Which excitation classes a density-matrix bound needs: dimethyl peroxide (CH₃OOCH₃), (8e, 8o)

The model geometry is C2, with these bond lengths in Å: C1–O1, C2–O2 1.40; O1–O2 1.42; C1–H1, C2–H6 1.10; C1–H2, C2–H5 1.09; C1–H3, C2–H4 1.09. Angles: O2–O1–C1 110°, H1–C1–O1 112°, H2–C1–O1 111°, H3–C1–O1 104°. Dihedrals: C2–O2–O1–C1 113°, O2–O1–C1–H1 −63°, H2–C1–O1–O2 60°, H3–C1–O1–O2 179°. H is the Coulomb Hamiltonian of 8 electrons in the 8 natural orbitals of a ¹A CASSCF/cc-pVDZ solution, with 13 inner orbitals (7 a, 6 b) kept full. This finite model is defined by its integrals in double precision, and its lower bounds say nothing about the continuum.

Orbitals (C2 labels; main atomic weights):
1 (b): σ(C1–H2, C2–H5); H2/H5 1s 36%, C 2p 35%
2 (a): σ(C1–H2, C2–H5); H2/H5 1s 40%, C 2p 40%
3 (b): σ(C–O); O 2p 51%, C 2p 35%
4 (a): σ(C–O); O 2p 59%, C 2p 31%
5 (b): σ*(C–O); C 2p 38%, C 2s 22%, O 2p 21%
6 (a): σ*(C–O); C 2p 33%, O 2p 24%, C 2s 21%
7 (b): σ*(C1–H2, C2–H5); H2/H5 1s 49%, C 2p 37%
8 (a): σ*(C1–H2, C2–H5); H2/H5 1s 46%, C 2p 38%

The determinant Φ with occupations |22220000⟩ lies at −228.8439 hartree. E is H's lowest singlet eigenvalue, in millihartree (mEh) from there, and −E will be called the correlation energy. If operators are sorted by whether each index is filled or empty in Φ, which classes tighten the lower bound?

Energy bounds are rounded outwards (lower ones down, upper ones up). The gaps and percentages that follow come from the printed numbers.

⟨H⟩ is linear in the one- and two-electron density matrices (the moments), so its minimum under conditions that every state obeys is a lower bound, here certified in interval arithmetic. The minimizing moments are called the optimum. With annihilators a, occupations n = a†a and their total N, ⟨B†B⟩ ≥ 0 for any linear combination B of monomials aa (D), a†a† (Q) or a†a (G). For aaa (T1) or a†aa (T2), the three-electron terms cancel in ⟨B†B + BB†⟩ ≥ 0. The moments are spin-invariant, and obey the sum rules ⟨X(N − 8)⟩ = ⟨XS_z⟩ = 0 for X = 1 or a†a.

Full CI (900 ¹A functions) gives a state Ψ with the leading weights |22220000⟩ 0.961, |22111100⟩ 0.0068, |11220011⟩ 0.0042, |22200200⟩ 0.0022, |22202000⟩ 0.0019, |22022000⟩ 0.0016 and occupations 1.982, 1.982, 1.978, 1.977, 0.022, 0.022, 0.018, 0.018. Ψ proves E ≤ −79.1904 and is numerically exact, so a lower bound's gap to that is its own slack. DQG gives E ≥ −81.34 in 1.1 s, a gap of 2.1496 mEh, or 2.7% of the correlation energy.

Write o for an annihilator on the filled orbitals 1, 2, 3 and 4, and v for one on the empty 5, 6, 7 and 8. The column Φ has ⟨B†B⟩, or ⟨B†B + BB†⟩, in Φ for a monomial B on distinct spin orbitals. Moments are uncertified. Barring one class of monomials from the B of DQG gives:
class | monomials | Φ | E ≥ without it | factor on the gap
oo (D) | C(8,2) = 28 | 1 | −82.65 | ×1.61
ov (D) | 8×8 = 64 | 0 | −81.57 | ×1.11
vv (D) | C(8,2) = 28 | 0 | −82.66 | ×1.61
o†o† (Q) | C(8,2) = 28 | 0 | −82.24 | ×1.42
o†v† (Q) | 8×8 = 64 | 0 | −81.50 | ×1.07
v†v† (Q) | C(8,2) = 28 | 1 | −82.23 | ×1.41
o†o (G) | 8×8 = 64 | 0 | −159.9 | ×37.5
o†v (G) | 8×8 = 64 | 0 | −157.8 | ×36.6
v†o (G) | 8×8 = 64 | 1 | −156.5 | ×36.0
v†v (G) | 8×8 = 64 | 0 | −162.2 | ×38.6

Without vv, the optimum violates D, for example on orbitals 5, 6 [σ*(C–O)] and 7, 8 [σ*(C1–H2, C2–H5)]. Take B₁ = a₇↓a₆↑ and B₂ = a₈↓a₅↑.
rounded mean of | Ψ | optimum
B₁†B₁ = n₆↑n₇↓ | 0.0010 | 0.0006
B₂†B₂ = n₅↑n₈↓ | 0.0010 | 0.0006
B₁†B₂ = a†₆↑a†₇↓a₈↓a₅↑ | 0.0009 | 0.0036
In the last column the cross term's size exceeds the Cauchy–Schwarz limit √(0.0006×0.0006) = 0.0006. For B = B₁ − B₂, ⟨B†B⟩ = 0.0006 + 0.0006 − 2×0.0036 = −0.0060, against 0.0002 in Ψ.

Without o†o†, the optimum violates Q, for example on orbitals 1 [σ(C1–H2, C2–H5)], 4 [σ(C–O)] and 6 [σ*(C–O)]. Take B₁ = a†₆↑a†₆↓, B₂ = a†₁↑a†₁↓ and B₃ = a†₄↑a†₄↓.
rounded mean of | Ψ | optimum
B₁†B₁ = (1−n₆↑)(1−n₆↓) = 1 − n₆↑ − n₆↓ + n₆↑n₆↓ | 0.9824 | 0.9840
B₂†B₂ = (1−n₁↑)(1−n₁↓) = 1 − n₁↑ − n₁↓ + n₁↑n₁↓ | 0.0032 | 0.0067
B₃†B₃ = (1−n₄↑)(1−n₄↓) = 1 − n₄↑ − n₄↓ + n₄↑n₄↓ | 0.0052 | 0.0032
B₁†B₂ = a₆↓a₆↑a†₁↑a†₁↓ = a†₁↑a†₁↓a₆↓a₆↑ | −0.0159 | −0.0189
B₁†B₃ = a₆↓a₆↑a†₄↑a†₄↓ = a†₄↑a†₄↓a₆↓a₆↑ | −0.0468 | −0.0502
B₂†B₃ = a₁↓a₁↑a†₄↑a†₄↓ = a†₄↑a†₄↓a₁↓a₁↑ | 0.0013 | −0.0038
For B = B₁ + 6B₂ + 11B₃, the last column gives ⟨B†B⟩ = 0.9840 + 36×0.0067 + 121×0.0032 − 12×0.0189 − 22×0.0502 − 132×0.0038 = −0.2204, against 0.6780 in Ψ.

Without v†v, the optimum violates G, for example on orbitals 3, 4 [σ(C–O)] and 7, 8 [σ*(C1–H2, C2–H5)]. Take B₁ = a†₈↓a₇↓, B₂ = a†₇↑a₈↑ and B₃ = a†₃↑a₄↑.
rounded mean of | Ψ | optimum
B₁†B₁ = n₇↓(1−n₈↓) = n₇↓ − n₇↓n₈↓ | 0.009 | 0.034
B₂†B₂ = (1−n₇↑)n₈↑ = n₈↑ − n₇↑n₈↑ | 0.009 | 0.033
B₃†B₃ = (1−n₃↑)n₄↑ = n₄↑ − n₃↑n₄↑ | 0.011 | 0.032
B₁†B₂ = a†₇↓a₈↓a†₇↑a₈↑ = a†₇↑a†₇↓a₈↓a₈↑ | 0.003 | −0.032
B₁†B₃ = a†₇↓a₈↓a†₃↑a₄↑ = a†₃↑a†₇↓a₈↓a₄↑ | 0.001 | 0.034
B₂†B₃ = a†₈↑a₇↑a†₃↑a₄↑ = a†₃↑a†₈↑a₇↑a₄↑ | 0.001 | 0.045
For B = B₁ + B₂ − B₃, the last column gives ⟨B†B⟩ = 0.034 + 0.033 + 0.032 − 2×0.032 − 2×0.034 − 2×0.045 = −0.123, against 0.031 in Ψ.

Now add one three-index class to DQG. An eigenvalue is the least value of a condition's mean square over B with coefficients of norm 1, here at the DQG optimum (– if above −10⁻⁵).
class | monomials | Φ | eigenvalue | E ≥ | gap closed
ooo (T1) | C(8,3) = 56 | 1 | – | −81.34 | 0%
oov (T1) | C(8,2)×8 = 224 | 0 | −0.0028 | −80.168 | 55%
ovv (T1) | 8×C(8,2) = 224 | 0 | −0.0024 | −79.970 | 64%
vvv (T1) | C(8,3) = 56 | 1 | – | −81.34 | 0%
o†oo (T2) | 8×C(8,2) = 224 | 0 | −0.0014 | −81.28 | 2.8%
o†ov (T2) | 8×8×8 = 512 | 0 | −0.0026 | −79.801 | 72%
o†vv (T2) | 8×C(8,2) = 224 | 1 | – | −81.34 | 0%
v†oo (T2) | 8×C(8,2) = 224 | 1 | – | −81.34 | 0%
v†ov (T2) | 8×8×8 = 512 | 0 | −0.0032 | −80.070 | 59%
v†vv (T2) | 8×C(8,2) = 224 | 0 | −0.0031 | −81.175 | 7.7%

Within o†ov, the DQG optimum violates T2, for example on orbitals 1, 2 [σ(C1–H2, C2–H5)], 5, 6 [σ*(C–O)] and 7, 8 [σ*(C1–H2, C2–H5)]. Take B₁ = a†₁↓a₇↑a₂↑, B₂ = a†₁↓a₅↑a₂↑, B₃ = a†₂↓a₈↑a₂↑ and B₄ = a†₂↓a₆↑a₂↑ (braces are anticommutators).
rounded mean of | Ψ | DQG
{B₁†, B₁} = (1−n₁↓)n₂↑n₇↑ + n₁↓(1−n₂↑)(1−n₇↑) = n₁↓ − n₁↓n₂↑ − n₁↓n₇↑ + n₂↑n₇↑ | 0.00503 | 0.00326
{B₂†, B₂} = (1−n₁↓)n₂↑n₅↑ + n₁↓(1−n₂↑)(1−n₅↑) | 0.00574 | 0.00319
{B₃†, B₃} = n₂↑(1−n₂↓)n₈↑ + (1−n₂↑)n₂↓(1−n₈↑) | 0.00509 | 0.00312
{B₄†, B₄} = n₂↑(1−n₂↓)n₆↑ + (1−n₂↑)n₂↓(1−n₆↑) | 0.00498 | 0.00236
{B₁†, B₂} = [(1−n₁↓)n₂↑ − n₁↓(1−n₂↑)]a†₇↑a₅↑ = −(n₁↓ − n₂↑)a†₇↑a₅↑ | 0.00042 | 0.00123
{B₁†, B₃} = −[n₂↑ + (1−n₂↑)]a†₂↓a†₇↑a₈↑a₁↓ = −a†₂↓a†₇↑a₈↑a₁↓ | −0.00315 | −0.00037
{B₁†, B₄} = −[n₂↑ + (1−n₂↑)]a†₂↓a†₇↑a₆↑a₁↓ = −a†₂↓a†₇↑a₆↑a₁↓ | 0.00129 | 0.00165
{B₂†, B₃} = −[n₂↑ + (1−n₂↑)]a†₂↓a†₅↑a₈↑a₁↓ = −a†₂↓a†₅↑a₈↑a₁↓ | 0.00124 | 0.00204
{B₂†, B₄} = −[n₂↑ + (1−n₂↑)]a†₂↓a†₅↑a₆↑a₁↓ = −a†₂↓a†₅↑a₆↑a₁↓ | −0.00112 | −0.00125
{B₃†, B₄} = [n₂↑(1−n₂↓) − (1−n₂↑)n₂↓]a†₈↑a₆↑ = (n₂↑ − n₂↓)a†₈↑a₆↑ | 0.00023 | 0.00058
For B = B₁ − B₂ + B₃ − B₄, the last column gives ⟨B†B + BB†⟩ = 0.00326 + 0.00319 + 0.00312 + 0.00236 − 2×0.00123 − 2×0.00037 − 2×0.00165 − 2×0.00204 − 2×0.00125 − 2×0.00058 = −0.00231, against 0.00594 in Ψ. Alone, this 4×4 block gains next to nothing.

Two classes in the same B also bring their cross terms. The best six of the 21 pairs within T1 or T2:
pair | their separate shares | E ≥ | gap closed
o†ov with v†oo | 72% and 0% | −79.639 | 79%
o†ov with v†ov | 72% and 59% | −79.672 | 78%
o†ov with v†vv | 72% and 7.7% | −79.680 | 77%
oov with ovv | 55% and 64% | −79.680 | 77%
o†oo with o†ov | 2.8% and 72% | −79.773 | 73%
ooo with ovv | 0% and 64% | −79.781 | 73%

Across o†ov and v†oo, the DQG optimum violates T2, for example on orbitals 1 [σ(C1–H2, C2–H5)], 3, 4 [σ(C–O)] and 7, 8 [σ*(C1–H2, C2–H5)]. Take B₁ = a†₇↓a₃↑a₁↑, B₂ = a†₁↓a₈↑a₄↑, B₃ = a†₃↓a₈↑a₄↑ and B₄ = a†₄↓a₈↑a₃↑, with {B₁†, B₂} = {B₁†, B₃} = 0.
rounded mean of | Ψ | DQG
{B₁†, B₁} = n₁↑n₃↑(1−n₇↓) + (1−n₁↑)(1−n₃↑)n₇↓ = n₇↓ + n₁↑n₃↑ − n₁↑n₇↓ − n₃↑n₇↓ | 0.97615 | 0.98016
{B₂†, B₂} = (1−n₁↓)n₄↑n₈↑ + n₁↓(1−n₄↑)(1−n₈↑) | 0.01212 | 0.01285
{B₃†, B₃} = (1−n₃↓)n₄↑n₈↑ + n₃↓(1−n₄↑)(1−n₈↑) | 0.00715 | 0.00674
{B₄†, B₄} = n₃↑(1−n₄↓)n₈↑ + (1−n₃↑)n₄↓(1−n₈↑) | 0.00571 | 0.00268
{B₁†, B₄} = −[n₃↑ + (1−n₃↑)]a†₁↑a†₄↓a₈↑a₇↓ = −a†₁↑a†₄↓a₈↑a₇↓ | −0.01156 | −0.01503
{B₂†, B₃} = −[n₄↑n₈↑ − (1−n₄↑)(1−n₈↑)]a†₃↓a₁↓ = (1 − n₄↑ − n₈↑)a†₃↓a₁↓ | −0.00285 | −0.00266
{B₂†, B₄} = [n₈↑ + (1−n₈↑)]a†₄↑a†₄↓a₃↑a₁↓ = a†₄↑a†₄↓a₃↑a₁↓ | −0.00136 | −0.00157
{B₃†, B₄} = −[n₈↑ + (1−n₈↑)]a†₄↑a†₄↓a₃↓a₃↑ = −a†₄↑a†₄↓a₃↓a₃↑ | −0.00444 | −0.00351
For B = B₁ + 11B₂ + 27B₃ + 45B₄, the last column gives ⟨B†B + BB†⟩ = 0.98016 + 121×0.01285 + 729×0.00674 + 2025×0.00268 − 90×0.01503 − 594×0.00266 − 990×0.00157 − 2430×0.00351 = −0.14087, against 4.34887 in Ψ. Alone, this 4×4 block gains next to nothing.

Across o†ov and v†vv, the DQG optimum violates T2, for example on orbitals 3, 4 [σ(C–O)], 5, 6 [σ*(C–O)] and 7 [σ*(C1–H2, C2–H5)]. Take B₁ = a†₄↓a₅↑a₄↑, B₂ = a†₅↓a₇↑a₅↑, B₃ = a†₃↓a₅↑a₃↑ and B₄ = a†₆↓a₇↑a₆↑, with {B₁†, B₄} = {B₃†, B₄} = 0.
rounded mean of | Ψ | DQG
{B₁†, B₁} = n₄↑(1−n₄↓)n₅↑ + (1−n₄↑)n₄↓(1−n₅↑) = n₄↓ − n₄↑n₄↓ + n₄↑n₅↑ − n₄↓n₅↑ | 0.00644 | 0.00526
{B₂†, B₂} = n₅↑(1−n₅↓)n₇↑ + (1−n₅↑)n₅↓(1−n₇↑) | 0.00559 | 0.00470
{B₃†, B₃} = n₃↑(1−n₃↓)n₅↑ + (1−n₃↑)n₃↓(1−n₅↑) | 0.00650 | 0.00418
{B₄†, B₄} = n₆↑(1−n₆↓)n₇↑ + (1−n₆↑)n₆↓(1−n₇↑) | 0.00562 | 0.00373
{B₁†, B₂} = −[n₅↑ + (1−n₅↑)]a†₄↑a†₅↓a₇↑a₄↓ = −a†₄↑a†₅↓a₇↑a₄↓ | 0.00012 | 0.00049
{B₁†, B₃} = [n₅↑ + (1−n₅↑)]a†₃↓a†₄↑a₄↓a₃↑ = a†₃↓a†₄↑a₄↓a₃↑ | −0.00440 | −0.00314
{B₂†, B₃} = −[n₅↑ + (1−n₅↑)]a†₃↓a†₇↑a₅↓a₃↑ = −a†₃↓a†₇↑a₅↓a₃↑ | 0.00041 | 0.00076
{B₂†, B₄} = [n₇↑ + (1−n₇↑)]a†₅↑a†₆↓a₆↑a₅↓ = a†₅↑a†₆↓a₆↑a₅↓ | −0.00454 | −0.00409
For B = B₁ − 2B₂ + B₃ − 2B₄, the last column gives ⟨B†B + BB†⟩ = 0.00526 + 4×0.00470 + 0.00418 + 4×0.00373 − 4×0.00049 − 2×0.00314 − 4×0.00076 − 8×0.00409 = −0.00084, against 0.01054 in Ψ. Alone, this 4×4 block gains next to nothing.

From the best pair, classes are added according to the eigenvalue that they expose at the last optimum.
added | eigenvalue | spin-adapted operators | E ≥ | gap over −E | DQG gap closed | seconds
o†ov, v†oo | −0.0031 | 280 | −79.639 | 0.57% | 79% | 1.6
v†vv | −0.0012 | 368 | −79.469 | 0.35% | 87% | 2.1
v†ov | −0.00041 | 560 | −79.2571 | 0.084% | 97% | 5.0
o†vv | −0.00002 | 648 | −79.2246 | 0.043% | 98% | 7.3
o†oo, ooo, oov, ovv, vvv | not calculated | 960 | −79.2044 | 0.018% | 99.3% | 9.9

With 29% of the operators, o†ov and v†oo bring 80% of what all of T1 and T2 bring.